Contact wells on a line

(a) A particle on the line has H = −d²/dx² − Σgᵢδ(x − xᵢ) (ħ²/2m = 1), with g = (1/2, 1/2, 1, 1) at the points 0, 1, 3, 5. Enclose the lowest energy E₀.
(b) As in (a), with g = (1/2, 2, 1, 1).
(c) As in (a), with g = (1/2, 3, 1, 1).

Bounds are rounded outwards (lower ones down, upper ones up). Gaps and percentages come from the rounded numbers as printed.

(a) At fixed values v on the wells, the least ∫(ψ′² + κ²ψ²) is κv·Mv. A stretch of length L adds coth κL to M's diagonal at both ends and −1/sinh κL between them, and a half-line adds 1. So E₀ ≥ −κ² exactly when κM − diag g ≥ 0, and as no off-diagonal entry is positive it is enough that κ(Mv)ᵢ ≥ gᵢvᵢ for one positive v. Rational e^κ makes M rational.

κ = ln(5/2) gives (coth, 1/sinh) = (29/21, 20/21) for L = 1 and (641/609, 200/609) for L = 2. With v = (1, 1, 1, 1),
  (10/7) ln(5/2) ≥ 1/2, as (Mv)₁ = 50/21 − 20/21 = 10/7
  (234/203) ln(5/2) ≥ 1/2, as (Mv)₂ = −20/21 + 494/203 − 200/609 = 234/203
  (42/29) ln(5/2) ≥ 1, as (Mv)₃ = −200/609 + 1282/609 − 200/609 = 42/29
  (50/29) ln(5/2) ≥ 1, as (Mv)₄ = −200/609 + 1250/609 = 50/29
so E₀ ≥ −ln²(5/2) > −0.840.

κ = ln 2 gives (coth, 1/sinh) = (5/3, 4/3) for L = 1 and (17/15, 8/15) for L = 2. With v = (3, 4, 7, 6),
  (8/3) ln 2 ≥ 3/2, as (Mv)₁ = 8 − 16/3 = 8/3
  (52/15) ln 2 ≥ 2, as (Mv)₂ = −4 + 56/5 − 56/15 = 52/15
  (158/15) ln 2 ≥ 7, as (Mv)₃ = −32/15 + 238/15 − 16/5 = 158/15
  (136/15) ln 2 ≥ 6, as (Mv)₄ = −56/15 + 64/5 = 136/15
so E₀ ≥ −ln²2 > −0.481.

κ = ln(9/5) gives (coth, 1/sinh) = (53/28, 45/28) for L = 1 and (3593/2968, 2025/2968) for L = 2. Then v = (1, 1, 1, 1) has Mv = (9/7, 302/371, 56/53, 81/53), and κv·Mv = (9/7 + 302/371 + 56/53 + 81/53) ln(9/5) < 1/2 + 1/2 + 1 + 1 = Σgv². So E₀ ≤ −ln²(9/5) < −0.345.

So −0.481 ≤ E₀ ≤ −0.345, a gap of 31% of |E₀|. Numerically (uncertified) E₀ ≈ −0.4403. On the same scale the lower bounds −0.840 and −0.481 miss it by 91% and 9.2%, and the upper by 22%.

(b) κ = ln 4 gives (coth, 1/sinh) = (17/15, 8/15) for L = 1 and (257/255, 32/255) for L = 2. With v = (1, 1, 1, 1),
  (8/5) ln 4 ≥ 1/2, as (Mv)₁ = 32/15 − 8/15 = 8/5
  (126/85) ln 4 ≥ 2, as (Mv)₂ = −8/15 + 182/85 − 32/255 = 126/85
  (30/17) ln 4 ≥ 1, as (Mv)₃ = −32/255 + 514/255 − 32/255 = 30/17
  (32/17) ln 4 ≥ 1, as (Mv)₄ = −32/255 + 512/255 = 32/17
so E₀ ≥ −ln²4 > −1.922.

κ = ln 3 gives (coth, 1/sinh) = (5/4, 3/4) for L = 1 and (41/40, 9/40) for L = 2. With v = (2, 4, 1, 1),
  (3/2) ln 3 ≥ 1, as (Mv)₁ = 9/2 − 3 = 3/2
  (59/8) ln 3 ≥ 8, as (Mv)₂ = −3/2 + 91/10 − 9/40 = 59/8
  (37/40) ln 3 ≥ 1, as (Mv)₃ = −9/10 + 41/20 − 9/40 = 37/40
  (9/5) ln 3 ≥ 1, as (Mv)₄ = −9/40 + 81/40 = 9/5
so E₀ ≥ −ln²3 > −1.207.

κ = ln(11/4) gives (coth, 1/sinh) = (137/105, 88/105) for L = 1 and (14897/14385, 3872/14385) for L = 2. Then v = (1, 2, 0, 0) has Mv = (22/35, 55276/14385, −7744/14385, 0), and κv·Mv = (22/35 + 110552/14385) ln(11/4) < 1/2 + 8 = Σgv². So E₀ ≤ −ln²(11/4) < −1.023.

So −1.207 ≤ E₀ ≤ −1.023, a gap of 17% of |E₀|. Numerically (uncertified) E₀ ≈ −1.1090. On the same scale the lower bounds −1.922 and −1.207 miss it by 73% and 8.8%, and the upper by 7.8%.

(c) κ = ln 7 gives (coth, 1/sinh) = (25/24, 7/24) for L = 1 and (1201/1200, 49/1200) for L = 2. With v = (1, 1, 1, 1),
  (7/4) ln 7 ≥ 1/2, as (Mv)₁ = 49/24 − 7/24 = 7/4
  (171/100) ln 7 ≥ 3, as (Mv)₂ = −7/24 + 817/400 − 49/1200 = 171/100
  (48/25) ln 7 ≥ 1, as (Mv)₃ = −49/1200 + 1201/600 − 49/1200 = 48/25
  (49/25) ln 7 ≥ 1, as (Mv)₄ = −49/1200 + 2401/1200 = 49/25
so E₀ ≥ −ln²7 > −3.79.

κ = ln 5 gives (coth, 1/sinh) = (13/12, 5/12) for L = 1 and (313/312, 25/312) for L = 2. With v = (1, 3, 1, 1),
  (5/6) ln 5 ≥ 1/2, as (Mv)₁ = 25/12 − 5/4 = 5/6
  (899/156) ln 5 ≥ 9, as (Mv)₂ = −5/12 + 651/104 − 25/312 = 899/156
  (263/156) ln 5 ≥ 1, as (Mv)₃ = −25/104 + 313/156 − 25/312 = 263/156
  (25/13) ln 5 ≥ 1, as (Mv)₄ = −25/312 + 625/312 = 25/13
so E₀ ≥ −ln²5 > −2.60.

κ = ln(9/2) gives (coth, 1/sinh) = (85/77, 36/77) for L = 1 and (6577/6545, 648/6545) for L = 2. Then v = (1, 3, 0, 0) has Mv = (54/77, 498/85, −1944/6545, 0), and κv·Mv = (54/77 + 1494/85) ln(9/2) < 1/2 + 27 = Σgv². So E₀ ≤ −ln²(9/2) < −2.26.

So −2.60 ≤ E₀ ≤ −2.26, a gap of 15% of |E₀|. Numerically (uncertified) E₀ ≈ −2.298. On the same scale the lower bounds −3.79 and −2.60 miss it by 65% and 13%, and the upper by 1.7%.